A lower bound from overlapping impurity models for 1-vinylnaphthalene in the Hubbard model

The molecule is C₁₂H₁₀, with the SMILES C=Cc1cccc2ccccc12. Its 12 carbons, numbered in that order, have one π orbital each, and the 13 bonds are 1–2–…–12, 3–12 and 7–12. The Hamiltonian is H = −t Σ hᵢⱼ + U Σ nᵢ↑nᵢ↓, where hᵢⱼ = Σσ (c†ᵢσ cⱼσ + h.c.) hops along a bond. Here t = 1 and U = 1, so energies are in units of t.

We bound E₀, the lowest energy of this finite lattice model with 12 π electrons, by writing H as small impurity models plus free electrons.

Bounds are rounded outwards (lower ones down, upper ones up). Gaps and their percentages come from the printed numbers.

The Hückel levels are ±2.365, ±1.732, ±1.469, ±1 (twice) and ±0.498, so 12 free electrons close a shell below a gap of 0.996. The best determinant found gives −13.129 and a Lanczos vector of spin 0 over 853,776 determinants gives E₀ ≤ −13.340. The difference, 0.211, serves as the correlation energy.

Let P be the spin-summed density matrix of free electrons at a temperature τ. For τ = 0.3, the best of seven tried for single atoms, the chemical potential is 0.00 and the occupations, each rounded from its full value, are over 1.99, 1.99 (×2), 1.93 (×2), 1.68, 0.32, 0.07 (×2), 0.01 (×2) and under 0.01. In P, atom i is tied to just one other orbital, its bath fᵢ ∝ Σ Pᵢⱼcⱼ over j ≠ i. Since n↑n↓ = 0.5(n − 1)² + 0.5(n − 1), we take from H, for each atom, the two-orbital piece 0.5(nᵢ − 1)² − vΣσ(c†ᵢσfᵢσ + h.c.), with fᵢ normalized. What remains has no interaction, and the lowest energies of all the parts add up to a lower bound, although the fᵢ overlap. A piece's lowest energy is 0.25 − √(0.0625 + 4v²). Below, fᵢ is row i of 100P, rounded and without its smallest entries; v is tuned; and the slack is the piece's mean in the trial state less its bound.

atom | fᵢ ∝ | v | energy ≥ | slack
1 | 80c₂ − 19c₄ − 14c₁₂ + 11c₆ + 5c₁₀ | 0.24 | −0.2913 | 0.024
2 | 80c₁ + 47c₃ − 9c₁₁ − 8c₅ − 4c₇ + 4c₉ | 0.45 | −0.6841 | 0.015
3 | 58c₄ + 48c₁₂ + 47c₂ − 23c₆ − 10c₁₀ | 0.32 | −0.4371 | 0.034
4 | 63c₅ + 58c₃ − 20c₇ − 19c₁ + 9c₉ − 9c₁₁ | 0.42 | −0.6265 | 0.021
5 | 65c₆ + 63c₄ − 20c₁₂ − 12c₈ + 10c₁₀ − 8c₂ | 0.51 | −0.8002 | 0.014
6 | 65c₅ + 54c₇ − 23c₃ + 11c₁ − 11c₉ | 0.28 | −0.3633 | 0.033
7 | 55c₈ + 54c₆ + 51c₁₂ − 22c₁₀ − 20c₄ − 4c₂ | 0.71 | −1.1919 | 0.011
8 | 67c₉ + 55c₇ − 27c₁₁ − 12c₅ | 0.33 | −0.4558 | 0.026
9 | 67c₈ + 61c₁₀ − 22c₁₂ − 11c₆ + 9c₄ + 4c₂ | 0.47 | −0.7227 | 0.015
10 | 66c₁₁ + 61c₉ − 22c₇ − 10c₃ + 10c₅ + 5c₁ | 0.36 | −0.5122 | 0.021
11 | 66c₁₀ + 57c₁₂ − 27c₈ − 9c₂ − 9c₄ | 0.36 | −0.5122 | 0.023
12 | 57c₁₁ + 51c₇ + 48c₃ − 22c₉ − 20c₅ − 14c₁ | 0.54 | −0.8586 | 0.015

The 12 pieces add up to at least −7.4559. H's one-body matrix less theirs has eigenvalues e = ±1.4036, ±0.8791, ±0.6004, ±0.2199, ±0.0025 and ±0.0001, and the remainder is Σ e(n − 1) over those orbitals. With 12 electrons Σ e(n − 1) is at least −6.212, so E₀ ≥ −6.212 − 7.4559 = −13.6679. The 12 pieces' slacks add up to 0.252, which is 77% of the 0.3279 between this and the upper bound. The pieces take so much hopping that the gap at the Fermi level shrinks from 0.996 to almost nothing in the remainder.

With P unrounded, τ sets how far the baths reach. A piece can also be a bond with its baths (orthogonalized to it and each other), any one-body terms and tuned shares of U. Each bound is found and verified in about 0.3 s for atoms and 2.4 s for bonds, and gaps are shares of the correlation energy.

τ | neighbours' share of Σ Pᵢⱼ², i ≠ j | E₀ ≥ from 12 atoms | gap | E₀ ≥ from 13 bonds | gap
0.1 | 87% | −13.724 | 182% | −13.436 | 45%
0.2 | 89% | −13.684 | 163% | −13.444 | 49%
0.3 | 91% | −13.665 | 154% | −13.458 | 56%
0.5 | 95% | −13.754 | 196% | −13.473 | 63%
0.7 | 98% | −13.906 | 268% | −13.496 | 74%
1 | 99% | −14.057 | 340% | −13.532 | 91%
2 | 99.9% | −14.223 | 418% | −13.576 | 112%

Without baths, the bounds and gaps are −16.130 (1322%) for atoms, −15.253 (907%) for bonds, −14.299 (455%) for triples and −13.751 (195%) for connected sets of four. At best, −13.436 ≤ E₀ ≤ −13.340. At other U, the best of those temperatures give:

U | best determinant | E₀ ≤ | τ | E₀ ≥ from atoms | gap | τ | E₀ ≥ from bonds | gap
0.5 | −14.629 | −14.682 | 0.2 | −14.782 | 189% | 0.1 | −14.706 | 45%
2 | −10.130 | −10.974 | 0.5 | −11.844 | 103% | 0.7 | −11.266 | 35%
4 | −6.031 | −7.504 | 1 | −9.150 | 112% | 1 | −8.020 | 35%
8 | −3.185 | −4.220 | 2 | −5.888 | 161% | 2 | −4.698 | 46%